Six quantum particles joined as a network of 8 bonds: bounds from springs

Six distinguishable particles of mass 1 move in the three-dimensional continuum at zero total momentum. They are bonded along 15, 16, 24, 25, 34, 35, 45, 56, and H = Σpᵢ²/2mᵢ + Σ_bonds v(r), with ħ = 1. Bound the ground-state energy E for v = −1/r and v = r.

Bounds are rounded outwards (lower ones down, upper ones up), and the constants in their formulas in the safe direction. Percentages come from the printed numbers.

If the kinetic energy is at least Σap², with each p conjugate to its bond, then E is at least the sum of the lowest levels e(a) of ap² + v. The naive split divides each particle's 1/2m equally among its bonds. Any springs kr²/2 on the bonds give a split that wastes nothing: if their ground state has ⟨r²⟩ = (3/2)D on a bond, then a = kD²/2 and p = Σₗ⟨rₗ·r⟩pₗ/⟨r²⟩ (optimized Hall–Post). In the tables D, a and e are rounded down in turn, and sums count each bond of a row. For k = 1 the normal modes' z = ω² solve (z − 1)(z − 2)(z − 3)(z − 4)(z − 6) = 0, and are 1, 2, 3, 4, 6, so Σω = ΣD ≈ 8.596.
bonds | naive a | D | a
15, 56 | 1/4 + 1/10 = 7/20 | 1.078573 | 0.581659
16 | 1/4 + 1/4 = 1/2 | 1.154700 | 0.666666
24, 34 | 1/4 + 1/6 = 5/12 | 1.103553 | 0.608914
25, 35 | 1/4 + 1/10 = 7/20 | 1.060118 | 0.561925
45 | 1/6 + 1/10 = 4/15 | 0.956564 | 0.457507

For v = −1/r, scaling gives e(a) = −0.25/a. The best springs obey k ∝ 1/D^(3/2), solved by iteration (0.05 s) and rounded.
bond | naive e | e at k = 1 | tuned k | D | a | e
15 (×2) | −0.7143 | −0.4299 | 0.69 | 1.3083 | 0.5905 | −0.4234
16 | −0.5000 | −0.3751 | 0.58 | 1.4704 | 0.6270 | −0.3988
24 (×2) | −0.6000 | −0.4106 | 0.74 | 1.2486 | 0.5768 | −0.4335
25 (×2) | −0.7143 | −0.4449 | 0.8 | 1.1866 | 0.5632 | −0.4439
45 | −0.9375 | −0.5465 | 1 | 1.0241 | 0.5243 | −0.4769
Summing over bonds gives E ≥ −5.4947 (naive), −3.4924 (k = 1) and −3.4773 (tuned k). Parabolas α + 0.0769 kr²/2 that touch v lie above it, so envelope theory gives Σα + (3/2)Σω ≤ −4.6353 + 11.1438 × √0.0769, and E ≤ −1.5450. A Gaussian with variances sD has ⟨H⟩ ≤ 2.7860/s − 5.7344/√s, so E ≤ −2.9507 at s = 0.944. Write it as exp(−ρ²/4s). Any function of this hyperradius ρ sees at most −0.74294∇² − 21.076/ρ in 15 dimensions, the operator that reproduces those terms, so E ≤ −3.0504. A sum of 50 Gaussians reaches −3.2572 (12 s).
Thus −3.4773 ≤ E ≤ −3.2572. Relative to the best upper bound, the three splits fall short by 69%, 7.2% and 6.8%, and the envelope misses by 53%. Tuning the springs closes 6% of the gap left at k = 1.

For v = r, scaling gives e(a) ≥ 2.3381 a^(1/3). The best springs obey k ∝ 1/√D, solved by iteration (0.05 s) and rounded.
bond | naive e | e at k = 1 | tuned k | D | a | e
15 (×2) | 1.647 | 1.95172 | 0.93 | 1.120496 | 0.583812 | 1.95413
16 | 1.855 | 2.04251 | 0.9 | 1.210455 | 0.659340 | 2.03500
24 (×2) | 1.746 | 1.98174 | 0.92 | 1.142310 | 0.600241 | 1.97229
25 (×2) | 1.647 | 1.92940 | 0.94 | 1.093080 | 0.561567 | 1.92899
45 | 1.504 | 1.80161 | 1 | 0.974957 | 0.475270 | 1.82463
Summing over bonds gives E ≥ 13.439 (naive), 15.56984 (k = 1) and 15.57045 (tuned k). Parabolas α + 0.779 kr²/2 that touch v lie above it, so envelope theory gives Σα + (3/2)Σω ≤ 5.497 + 12.458 × √0.779, and E ≤ 16.493. A Gaussian with variances sD has ⟨H⟩ ≤ 3.1145/s + 13.458 √s, so E ≤ 15.616 at s = 0.598. Functions of its hyperradius see at most −0.83054∇² + 3.5332 ρ in 15 dimensions, so E ≤ 15.604. A sum of 50 Gaussians reaches 15.586 (14 s).
Thus 15.57045 ≤ E ≤ 15.586. Relative to the best upper bound, the three splits fall short by 14%, 0.10% and 0.10%, and the envelope misses by 5.8%. Tuning the springs closes 4% of the gap left at k = 1.